A Schur complement for the spin-1/2 XXZ model on a graph of five sites and eight bonds

The bonds ⟨ij⟩ are 1–2, 1–3, 2–3, 2–4, 2–5, 3–4, 3–5, 4–5. H = Σ J [Δ SᵢᶻSⱼᶻ − SᵢˣSⱼˣ − SᵢʸSⱼʸ], in the sector whose total Sᶻ is N below its maximum. Enclose the lowest eigenvalue E₀ for
  (a) N = 2; J = 4; Δ = −2
  (b) N = 2; J = 4; Δ = 0
  (c) N = 2; J = 4; Δ = 1
  (d) N = 2; J = 4; Δ = −1/2

Bounds, including intermediate ones, are rounded outwards (lower ones down, upper ones up). Percentages come from the rounded numbers as printed.

(a) No off-diagonal element is positive, so by Perron–Frobenius some ground state is nonnegative and has every symmetry. Up to the site permutations (2 3) and (4 5), the amplitudes (with their weights) are ψ₁ on ↓↓↑↑↑ (2), ψ₂ on ↓↑↑↓↑ (2), ψ₃ on ↑↓↓↑↑ (1), ψ₄ on ↑↓↑↓↑ (4), ψ₅ on ↑↑↑↓↓ (1). The weight w counts the configurations that share an amplitude. H is symmetric for the squared norm Σ wψ², and ⟨H⟩ = Σ wψ(Hψ)/Σ wψ². On the amplitudes, H acts as
  (Hψ)₁ = −2ψ₁ − 4ψ₂ − 2ψ₃
  (Hψ)₂ = −4ψ₁ + 2ψ₂ − 4ψ₄
  (Hψ)₃ = −4ψ₁ + 8ψ₃ − 8ψ₄
  (Hψ)₄ = −2ψ₂ − 2ψ₃ − 2ψ₅
  (Hψ)₅ = −8ψ₄

Single out ψ₁, which has the lowest diagonal entry. Call its index a, and write Hₐₖ for the coefficient of ψₖ in (Hψ)ₐ. The block Q of the other amplitudes has no positive off-diagonal element. So for any positive vector u, it exceeds the diagonal matrix of the ratios dₖ = (Qu)ₖ/uₖ by a sum of squares. Eliminating those amplitudes then proves H ≥ E, if E is below every dₖ and Σₖ HₐₖHₖₐ/(dₖ − E) ≤ Hₐₐ − E. With u = (30, 25, 27, 33) the ratios are −8/5, −16/25, −176/27, −72/11, and E = −6.57 passes:
  16/(−8/5 + 6.57) + 8/(−16/25 + 6.57) ≤ 4.5684 ≤ −2 + 6.57 = 4.57.

For an upper bound, ψ = (10, 8, 7, 7, 9) has Hψ = (−66, −52, −40, −48, −56) and ⟨H⟩ = (−1320 − 832 − 280 − 1344 − 504)/(200 + 128 + 49 + 196 + 81) = −2140/327 ≤ −6.5443. Second-order perturbation theory, Hₐₐ − Σₖ HₐₖHₖₐ/(Hₖₖ − Hₐₐ), gives −2 − 4 − 4/5 = −6.8, provably too low.

Hence −6.57 ≤ E₀ ≤ −6.5443, a gap of 0.39% of the trial energy's depth below the best unsymmetrized configuration (at 0). Numerically (uncertified) E₀ ≈ −6.5504, so the lower bound has 76% of the slack.

(b) Now
  (Hψ)₁ = −2ψ₁ − 4ψ₂ − 2ψ₃
  (Hψ)₂ = −4ψ₁ − 2ψ₂ − 4ψ₄
  (Hψ)₃ = −4ψ₁ − 8ψ₄
  (Hψ)₄ = −2ψ₂ − 2ψ₃ − 4ψ₄ − 2ψ₅
  (Hψ)₅ = −8ψ₄

Single out ψ₄. With u = (1, …, 1) the ratios are −8, −6, −4, 0, and E = −10.13 passes:
  8/(−6 + 10.13) + 16/(−4 + 10.13) + 16/(0 + 10.13) ≤ 6.1267 ≤ −4 + 10.13 = 6.13.

For an upper bound, ψ = (5, 6, 7, 6, 5) has Hψ = (−48, −56, −68, −60, −48) and ⟨H⟩ = (−480 − 672 − 476 − 1440 − 240)/(50 + 72 + 49 + 144 + 25) = −827/85 ≤ −9.7294. Second-order perturbation theory gives −4 − 4 − 4 − 4 = −16, provably too low.

Hence −10.13 ≤ E₀ ≤ −9.7294, a gap of 4.1% of the trial energy's depth below the best unsymmetrized configuration (at 0). Numerically E₀ ≈ −9.7389, so the lower bound has 98% of the slack.

(c) Now
  (Hψ)₁ = −2ψ₁ − 4ψ₂ − 2ψ₃
  (Hψ)₂ = −4ψ₁ − 4ψ₂ − 4ψ₄
  (Hψ)₃ = −4ψ₁ − 4ψ₃ − 8ψ₄
  (Hψ)₄ = −2ψ₂ − 2ψ₃ − 6ψ₄ − 2ψ₅
  (Hψ)₅ = −8ψ₄

Single out ψ₄. With u = (1, …, 1) the ratios are −8, −8, −8, 0, and E = −12.55 passes:
  8/(−8 + 12.55) + 16/(−8 + 12.55) + 16/(0 + 12.55) ≤ 6.5497 ≤ −6 + 12.55 = 6.55.

With u = (12, 16, 26, 13) the ratios are −35/3, −7, −76/13, 0, and E = −11.76 passes:
  8/(−7 + 11.76) + 16/(−76/13 + 11.76) + 16/(0 + 11.76) ≤ 5.7468 ≤ −6 + 11.76 = 5.76.

For an upper bound, ψ = (4, 5, 8, 6, 4) has Hψ = (−44, −60, −96, −70, −48) and ⟨H⟩ = (−352 − 600 − 768 − 1680 − 192)/(32 + 50 + 64 + 144 + 16) = −1796/153 ≤ −11.7385. Second-order perturbation theory gives −6 − 4 − 8 − 8/3 ≈ −20.667, provably too low.

Hence −11.76 ≤ E₀ ≤ −11.7385, a gap of 0.28% of the trial energy's depth below the best unsymmetrized configuration (at −4). Numerically E₀ ≈ −11.7451, so the lower bound has 69% of the slack.

(d) Now
  (Hψ)₁ = −2ψ₁ − 4ψ₂ − 2ψ₃
  (Hψ)₂ = −4ψ₁ − ψ₂ − 4ψ₄
  (Hψ)₃ = −4ψ₁ + 2ψ₃ − 8ψ₄
  (Hψ)₄ = −2ψ₂ − 2ψ₃ − 3ψ₄ − 2ψ₅
  (Hψ)₅ = −8ψ₄

Single out ψ₄. With u = (1, …, 1) the ratios are −8, −5, −2, 0, and E = −9.04 passes:
  8/(−5 + 9.04) + 16/(−2 + 9.04) + 16/(0 + 9.04) ≤ 6.0229 ≤ −3 + 9.04 = 6.04.

For an upper bound, ψ = (7, 8, 8, 8, 7) has Hψ = (−62, −68, −76, −70, −64) and ⟨H⟩ = (−868 − 1088 − 608 − 2240 − 448)/(98 + 128 + 64 + 256 + 49) = −5252/595 ≤ −8.8268. Second-order perturbation theory gives −3 − 4 − 16/5 − 16/3 ≈ −15.533, provably too low.

Hence −9.04 ≤ E₀ ≤ −8.8268, a gap of 2.4% of the trial energy's depth below the best unsymmetrized configuration (at 0). Numerically E₀ ≈ −8.8353, so the lower bound has 96% of the slack.